A donor and its image at an impenetrable interface

Let r₁ and r₂ be the distances from z = −0.5 and z = 0.5 on the axis. An electron is kept to z > 0, with ψ = 0 on the boundary and H = −½∇² − 0.25/r₁ − 1/r₂ (its own image is neglected), in effective atomic units. Enclose E, the lowest level that is odd in y, in the continuum (y, z) plane.

Bounds are rounded outwards (lower ones down, upper ones up), as are the least and greatest ratios before they are added. Gaps come from the printed numbers.

Removing the wall and merging the charges gives E ≥ −25/72. Dropping the image and moving the wall up to the nucleus instead gives E ≤ −2/25.

With ξ, η = (r₁ ± r₂) and ψ = y f(ξ)g(η), 2r₁r₂(H − ε)ψ/ψ = α(ξ) + β(η), where
  αf = (1 − ξ²)f″ − 3ξf′ − (½εξ² + 1.25ξ)f,
  βg = (η² − 1)g″ + 3ηg′ + (½εη² − 0.75η)g.
For positive f and g that vanish at the wall, min α + min β ≥ 0 proves E ≥ ε, and max α + max β ≤ 0 proves E ≤ ε, since (H − ε)ψ/ψ then has one sign (Barta). Write ε = −p²/0.5. Put t = (ξ − 1)/(ξ + 1) in f and η = 1 − t in g, with derivatives in t from now on. The form f = e^(−pξ)(ξ + 1)^σ u(t), with σ = 0.625/p − 1.5, keeps α bounded. When a quotient's numerator and denominator are expanded in t^j(1 − t)^(n − j), it is a weighted mean of the ratios of their coefficients.

At p = 0.267:
  71289αu = −(71289t − 142578t² + 71289t³)u″ − (106933.5 − 98831.652t − 84238.5t²)u′ − (116838.889479 + 80371t)u,
  u = 2 + t,
  α = (−340611.278958 − 178749.237479t + 3867.5t²)/[71289(2 + t)],
  with ratios −340611.278958/142578 ≈ −2.3889, −859971.795395/356445 ≈ −2.4126, −515493.016437/213867 ≈ −2.4103.
  βg = −(2t − t²)g″ − (3 − 3t)g′ − (0.821289 − 0.892578t + 0.071289t²)g, and a finite β needs g″(1) = 0,
  g = (1 − t)(56 − 5t + 2t² − t³ + t⁴) = 56 − 61t + 7t² − 3t³ + 2t⁴ − t⁵,
  β = (137.007816 − 15.909187t + 38.902348t² − 65.03711t³ + 33.143555t⁴ + 0.963867t⁵ − 0.071289t⁶)/(56 − 5t + 2t² − t³ + t⁴),
  with ratios 137.007816/56 ≈ 2.4466, 806.137709/331 ≈ 2.4355, 2014.473653/817 ≈ 2.4657, 2671.636732/1077 ≈ 2.4806, 1967.471683/800 ≈ 2.4593, 770.25/318 ≈ 2.4222, 129/53 ≈ 2.4340.
Since −2.413 + 2.422 > 0, E ≥ −0.14258.

At p = 0.264:
  4356αu = −(4356t − 8712t² + 4356t³)u″ − (6534 − 5754.936t − 5379t²)u′ − (7359.202224 + 5166.8125t)u,
  u = 9 + 5t,
  α = (−98902.820016 − 54522.64362t + 1060.9375t²)/[4356(9 + 5t)],
  with ratios −98902.820016/39204 ≈ −2.5228, −252328.283652/100188 ≈ −2.5185, −152364.526136/60984 ≈ −2.4984.
  βg = −(2t − t²)g″ − (3 − 3t)g′ − (0.819696 − 0.889392t + 0.069696t²)g,
  g = (1 − t)(37 − 3t + t³) = 37 − 40t + 3t² + t³ − t⁴,
  β = (89.671248 + 5.366592t − 32.246928t² + 23.389392t³ + 0.889392t⁴ − 0.069696t⁵)/(37 − 3t + t³),
  with ratios 89.671248/37 ≈ 2.4235, 453.722832/182 ≈ 2.4930, 885.93192/358 ≈ 2.4747, 855.56064/353 ≈ 2.4237, 420.75/175 ≈ 2.4043, 87/35 ≈ 2.4857.
Since −2.498 + 2.493 < 0, E ≤ −0.13939.

Polynomials fitted to flatten α and β do better, and are checked exactly. Numerical solutions guide the fits and each ε. The ranges are taken at ε ≈ E, and gaps are relative to the free level's binding 2/9 for charge 1.
degree | range of α | range of β | lower | upper | relative gap | seconds
2 | 2.2e-4 | 0.82 | −0.153 | −0.123 | 0.14 | 0.09
3 | 1.5e-5 | 0.18 | −0.1430 | −0.1369 | 0.027 | 0.08
4 | 1.9e-6 | 0.051 | −0.1420 | −0.1402 | 0.0081 | 0.08
6 | 6.9e-8 | 0.0021 | −0.141170 | −0.141099 | 3.2e-4 | 0.1
8 | 4.3e-9 | 8.4e-5 | −0.1411372 | −0.1411343 | 1.3e-5 | 0.1
11 | 1.2e-10 | 6.1e-7 | −0.141135805 | −0.141135783 | 9.9e-8 | 0.2
α and β approach the separation constants −2.453 and 2.453 (uncertified).

Varying the nucleus's z:
nucleus's z | lower | upper
0.35 | −0.13549 | −0.13548
0.45 | −0.13917 | −0.13916
0.5 | −0.14114 | −0.14113
0.7 | −0.14995 | −0.14994